Two qubits with Heisenberg exchange, and one mode with transverse coupling

With Pauli matrices X, Y, Z and an untruncated oscillator a, in units of a's quantum,
H = 0.5(Z₁ + Z₂) + 0.5(X₁X₂ + Y₁Y₂ + Z₁Z₂) + a†a + 0.5(X₁ − X₂)(a + a†).
Bound the ground energy E from below, by sums of squares and by constraints on the ground state's moments.

Bounds are rounded outwards (lower ones down, upper ones up). Gaps and percentages come from the printed numbers, unless stated otherwise.

H is real and commutes with Z₁Z₂(−1)^(a†a) and the relabelling (2 → 1, 1 → 2, a → −a). A Ritz state with up to 10 quanta gives E ≤ −1.98357702, which is S ≈ 0.484 below the uncoupled level at −1.500. Dropping the square A†A with A = 0.5(X₁ − X₂) + a leaves −0.5 + 0.5(Z₁ + Z₂) + X₁X₂ + 0.5(Y₁Y₂ + Z₁Z₂), so E ≥ −2.5000, a gap of 1.1 S.

Any other squares A†A may be dropped too, if what remains acts on the qubits alone. Letting A combine a, a† and qubit operators of the same symmetry gives −2.0746, closing 82% of that gap. Further terms in A, the best pair first, with the runners-up in brackets:
Z₁Z₂a and Z₁Z₂a†: −2.0052, 96% closed (in their place, the pair with Y₁Y₂a would reach about −2.0098 and that with X₁X₂a −2.0711).

Rounded, such a certificate is H = R + Σ Qᵢⱼvᵢ†vⱼ, with Q positive semidefinite and given by its lower triangle:
v = (X₁ − X₂, i(Y₁ − Y₂), X₁Z₂ − Z₁X₂, i(Y₁Z₂ − Z₁Y₂), a, a†, Z₁Z₂a, Z₁Z₂a†),
Q = [0.173; −0.048, 0.084; 0.038, −0.081, 0.084; −0.132, 0.038, −0.048, 0.173; 0.195, −0.018, −0.018, −0.055, 0.457; 0.055, −0.018, 0.018, −0.055, 0, 0.043; −0.055, −0.018, −0.018, 0.195, 0.042, 0, 0.457; −0.055, 0.018, −0.018, 0.055, 0, −0.042, 0, 0.043].
Expanding reproduces H's terms with oscillators, here up to adjoints and relabelling:
X₁a: 0.195 + 0.055 + 0.195 + 0.055 = 0.5
a†a: 0.457 + 0.043 + 0.457 + 0.043 = 1
iY₁a: 0.018 − 0.018 + 0.018 − 0.018 = 0
X₁Z₂a: −0.018 + 0.018 − 0.018 + 0.018 = 0
iY₁Z₂a: 0.055 − 0.055 + 0.055 − 0.055 = 0
Z₁Z₂a†a: 2·0.042 − 2·0.042 = 0
What remains is R = −1.114 + 0.156(Z₁ + Z₂) + 0.868X₁X₂ + 0.308Y₁Y₂ − 0.268Z₁Z₂, whose lowest eigenvalue gives E ≥ −2.024. This short version closes 92% of the first gap.

Allowing every A that is linear in the oscillator is the same as minimizing ⟨H⟩ over moments of degree 2 with all ⟨A†A⟩ ≥ 0, and gives −2.0052. An eigenstate also has ⟨[H, O]⟩ = 0, which that optimum violates. Of the most violated cases, these four gain most, with shares from unrounded bounds:
[H, X₁a] = −0.5 + 0.5X₁X₂ − X₁a + iY₁a + i(Y₁Z₂a − Z₁Y₂a) has the mean 0.076. Imposed alone, it closes 19% of what is left.
[H, iY₁Z₂a] = −0.5(Y₁Y₂ + Z₁Z₂) + X₁a − X₂a + X₁Z₂a − iY₁Z₂a − Y₁Y₂a² − Y₁Y₂a†a − Z₁Z₂a² − Z₁Z₂a†a has the mean 0.076. Imposed alone, it closes 1.4% of what is left.
[H, X₁Z₂a] = −0.5Z₂ + 0.5iX₁Y₂ + i(Y₁a − Y₂a) − X₁Z₂a + iY₁Z₂a + i(X₁Y₂a² + X₁Y₂a†a) has the mean −0.020. Imposed alone, it closes 1.1% of what is left.
[H, X₁X₂a²] = X₁a − X₂a − 2X₁X₂a² + i(X₁Y₂a² + Y₁X₂a²) has the mean −0.034. Imposed alone, it closes under 1% of what is left.
A ground state has ⟨O†[H, O]⟩ ≥ 0 as well, since O cannot lower its energy. One case limits the fourth moment:
O = a²: ⟨X₁a†²a − X₂a†²a + 2a†²a²⟩ ≤ 0.

In the table O runs over the products whose commutator fits the degree, and ⟨Oᵢ†[H, Oⱼ]⟩ is a positive matrix.
constraints | moments | lower bound | gap/S | time
degree 2: squares | 19 | −2.0052 | 0.045 | 8 ms
and [H, O] | 19 | −1.9872 | 0.0075 | 10 ms
and O†[H, O] | 19 | −1.9872 | 0.0075 | 30 ms
degree 4: squares alone | 44 | −2.0052 | 0.045 | 30 ms
and O†[H, O] for O = a² | 44 | −1.98448 | 0.0019 | 30 ms
and [H, O] | 44 | −1.98379 | 4.4e-4 | 20 ms
and O†[H, O] | 44 | −1.98357730* | 5.8e-7 | 0.1 s
*Proved, but the solver was too inaccurate to tell whether these constraints give more.
Squares of degree 4 alone gain nothing, as their quartic terms cannot cancel. The solver's residuals are bounded with the ground state's ‖aᵏψ‖ ≤ 1, which follows from taking those powers for O. Maximizing ⟨H⟩ under the last row's constraints gives E ≤ −1.9835764 with no trial state.

With ⟨H⟩ held below the Ritz bound, the sixth row encloses these moments of the equal mixture of ground states:
moment | first row's optimum (uncertified) | proved
⟨Z₁⟩ | −0.098 | [−0.1001, −0.0993]
⟨X₁X₂⟩ | −0.975 | [−0.9723, −0.9719]
⟨Y₁Y₂⟩ | −0.623 | [−0.640, −0.638]
⟨Z₁Z₂⟩ | −0.598 | [−0.612, −0.610]
⟨X₁a⟩ | −0.676 | [−0.618, −0.616]
⟨a²⟩ | 0.676 | [0.616, 0.618]
⟨a†a⟩ | 0.542 | [0.460, 0.463]